Moment hierarchy for the spin-1/2 Heisenberg model on the trellis lattice, J = (1, 0.5, 1)

Spins 1/2 sit on the infinite trellis lattice (3³.4²). Its 2D cell has two sites (A1, A2), and A1(1,0) is A1 shifted by (1,0) cells. Each cell's five bonds form three symmetry classes:
class 1, J₁ = 1: A1–A1(1,0), A2–A2(1,0) (making chains)
class 2, J₂ = 0.5: A1–A2, A1–A2(1,0) (making chains)
class 3, J₃ = 1: A1–A2(0,1) (making dimers)
H = Σ J Sᵢ·Sⱼ counts each bond once, with ħ = 1. Bound the ground-state energy per site, e.

Bounds and proved ranges are rounded outwards (lower ends down, upper ends up). Gaps and percentages come from the printed numbers.

Let c₁, c₂, c₃ be the means of ⟨S·S⟩ over each class. Then e = c₁ + 0.5 c₂ + 0.5 c₃. Squares give a first bound. Their four-spin terms cancel by S×S = iS, and an unbonded pair is given its extreme S·S.
Let S be A1's spin, and L₁ the sum over A1(1,0), A1(−1,0), L₂ the sum over A2, A2(1,0) and L₃ the spin of A2(0,1). For U = −2.62 S − 0.5 L₁ − 0.18 L₂ − 0.5 L₃ + iS×(L₁ + 0.36 L₂ + L₃) and V = 1.31 + S·(L₁ + 0.36 L₂ + L₃),
  0 ≤ U†·U + V² = 6.8644 + 8.48 S·L₁ + 3.5136 S·L₂ + 8.48 S·L₃ + L₁² + 0.72 L₁·L₂ + 2L₁·L₃ + 0.1296 L₂² + 0.72 L₂·L₃ + L₃².
On average S·L₁ = 2c₁, S·L₂ = 2c₂, S·L₃ = c₃, L₁² ≤ 2, L₁·L₂ ≤ 0.5 + 2c₂, L₁·L₃ ≤ 0.5, L₂² = 1.5 + 2c₁, L₂·L₃ ≤ 0.5 and L₃² = 0.75, so 17.2192 c₁ + 8.4672 c₂ + 8.48 c₃ ≥ −11.5288.
Multiplying by 0.05807 gives e ≥ −0.66948 + R, with the remainder R = 0.00009 c₁ + 0.00831 c₂ + 0.00757 c₃ (rounded away from zero). Since c₁ ≥ −3/4, c₂ ≥ −3/4 and c₃ ≥ −3/4, R ≥ −0.01198. So e ≥ −0.6815.

Any state bounds e from above. These repeat a unit along the given cell vectors, perhaps with commuting or disjoint gates on top, so that interval arithmetic can evaluate them on the infinite lattice.
optimized unit | repeated by | e ≤
22 unentangled spins | (5,−1) (1,2) | −0.3820
18 spins with 45 commuting gates exp(−iθSᶻSᶻ), one a bond, in local axes | (4,1) (1,−2) | −0.5205
one 16-site cluster | (3,1) (2,−2) | −0.5572
one 16-site cluster joined by four 4-site gates | (3,1) (2,−2) | −0.5666

The matrix ⟨P†Q⟩ over any list of operators is positive semidefinite in every state. A ground state averaged over symmetries keeps its energy, so entries can be equated under translations and 4 point operations, and many vanish or coincide by spin symmetries and time reversal. Optimizing over the remaining entries, or moments, is a semidefinite program, whose dual certificate is verified in interval arithmetic. The list is centred on A1, with 1 included, and reach is the sum of an operator's sites' distances from the centre, in bonds. For example, with A1, A1(1,0), A2 as sites 0 to 2, the matrix's real part, summed over components, includes
P \ Q | S₀ | S₁ | S₂ | iS₀×S₁ | iS₀×S₂
S₀ | 3/4 | c₁ | c₂ | −c₁ | −c₂
S₁ | c₁ | 3/4 | ⟨S₁·S₂⟩ | c₁ | 0
S₂ | c₂ | ⟨S₁·S₂⟩ | 3/4 | 0 | c₂
iS₀×S₁ | −c₁ | c₁ | 0 | 3/8 − (1/2)c₁ | (1/2)⟨S₁·S₂⟩
iS₀×S₂ | −c₂ | 0 | c₂ | (1/2)⟨S₁·S₂⟩ | 3/8 − (1/2)c₂

rung | operators added (how many) | moments | e ≥ | relative gap to −0.5666 | uncertified c₁, c₂, c₃ | seconds
1 | Sᵢ to reach 1 (6) | 7 | −1.1485 | 103% | −0.73, −0.09, −0.75 | <0.1
2 | Sᵢ to reach 4 (51) | 74 | −1.1485 | 103% | −0.73, −0.09, −0.75 | <0.1
3 | Sᵢ·Sⱼ on bonds to reach 4 (28) | 138 | −0.8047 | 42% | −0.50, −0.07, −0.53 | <0.1
4 | Sᵢ×Sⱼ on bonds to reach 5 (52) | 392 | −0.6116 | 7.9% | −0.38, −0.04, −0.41 | 0.1
5 | rank-2 SᵢSⱼ on bonds to reach 4 (28) | 392 | −0.6116 | 7.9% | −0.38, −0.04, −0.41 | 0.1
6 | products of spins two steps apart to reach 3 (87) | 1026 | −0.6068 | 7.1% | −0.38, −0.04, −0.41 | 0.7
7 | three-spin products to reach 2 (40) | 1357 | −0.6031 | 6.4% | −0.37, −0.04, −0.43 | 1
8 | Sᵢ to reach 6 (106); Sᵢ·Sⱼ on bonds to reach 5 (52); Sᵢ×Sⱼ on bonds to reach 6 (61); rank-2 SᵢSⱼ on bonds to reach 5 (52); products of spins two steps apart to reach 4 (186); three-spin products to reach 5 (240) | 6977 | −0.5964 | 5.3% | −0.36, −0.04, −0.43 | 100
Rank 2 is the symmetric traceless part of the tensor product, and pairs two steps apart get all three products. Three-spin products live on connected triples, as Sᵢ(Sⱼ·Sₖ) and Sᵢ·(Sⱼ×Sₖ). The levels of a two-arm star require c₁ + c₃ ≥ −1, but rungs 1, 2 and 3 have −1.48, −1.48 and −1.03. Rung 4 has −0.79.

Starting from rung 7's −0.6031, each group of operators is either dropped or extended by one shell, and the extensions' gains were used to choose rung 8:
operators | e ≥ if dropped | next reach (how many) | moments | e ≥ if extended
Sᵢ | −0.6167 | 5 (76) | 1698 | −0.6023
Sᵢ·Sⱼ on bonds | −0.6032 | 5 (52) | 1506 | −0.6030
Sᵢ×Sⱼ on bonds | −0.6151 | 6 (61) | 1468 | −0.6030
rank-2 SᵢSⱼ on bonds | −0.6031 | 5 (52) | 1506 | −0.6031
products of spins two steps apart | −0.6050 | 4 (186) | 2115 | −0.6019
three-spin products | −0.6068 | 3 (104) | 1647 | −0.5997
Dropping Sᵢ costs most, 0.0136 or 37% of that rung's gap. Of the extensions that were run, that of three-spin products gains most, 0.0034 or 9.3% of that rung's gap. Adding Sᵢ·Sⱼ on bonds gained 0.3438 at first, but only 0.0001 of that is lost by dropping them now.

Rung 8 raises the −0.6815 worked out above to −0.5964, with a separate certificate that isn't printed. So −0.5964 ≤ e ≤ −0.5666, which is 0.1846 to 0.2144 below the unentangled state's −0.3820. Diagonalizing 20 sites with periods (4,−2) (3,1) gives an uncertified −0.5799. Minimizing and maximizing a mean under rung 7 and e ≤ −0.5666 bounds it too.
symmetry-averaged mean | rung 8, uncertified | best trial state | proved range
c₁ | −0.364 | −0.341 | −0.445 to −0.237
c₂ | −0.039 | −0.010 | −0.135 to 0.034
c₃ | −0.427 | −0.441 | −0.608 to −0.217
S·S on A1–A2(1,1) (2 steps) | 0.214 | not run | 0.121 to 0.245
S·S on A1–A2(−1,0) (2 steps) | 0.058 | not run | −0.104 to 0.185
S·S on A1–A2(2,1) (3 steps) | −0.161 | not run | −0.310 to 0.045
S·S on A1–A1(1,1) (3 steps) | −0.045 | not run | not run
S·S on A1–A1(2,1) (4 steps) | 0.068 | not run | not run

At other values of the spin S, rung 7 and a state with commuting gates, its repeating unit and angles chosen afresh for each row, give these bounds, beside the rung's uncertified means, all divided by S²:
S | e/S² ≥ | e/S² ≤ | relative gap | c₁ | c₂ | c₃ | S·S on A1–A2(1,1)
1 | −1.9528 | −1.7879 | 9.2% | −1.23 | −0.14 | −1.31 | 0.90
3/2 | −1.8039 | −1.6971 | 6.3% | −1.14 | −0.13 | −1.20 | 0.92
2 | −1.7319 | −1.6530 | 4.8% | −1.09 | −0.13 | −1.15 | 0.93
5/2 | −1.6898 | −1.6270 | 3.9% | −1.07 | −0.13 | −1.11 | 0.94
3 | −1.6621 | −1.6099 | 3.2% | −1.05 | −0.13 | −1.09 | 0.95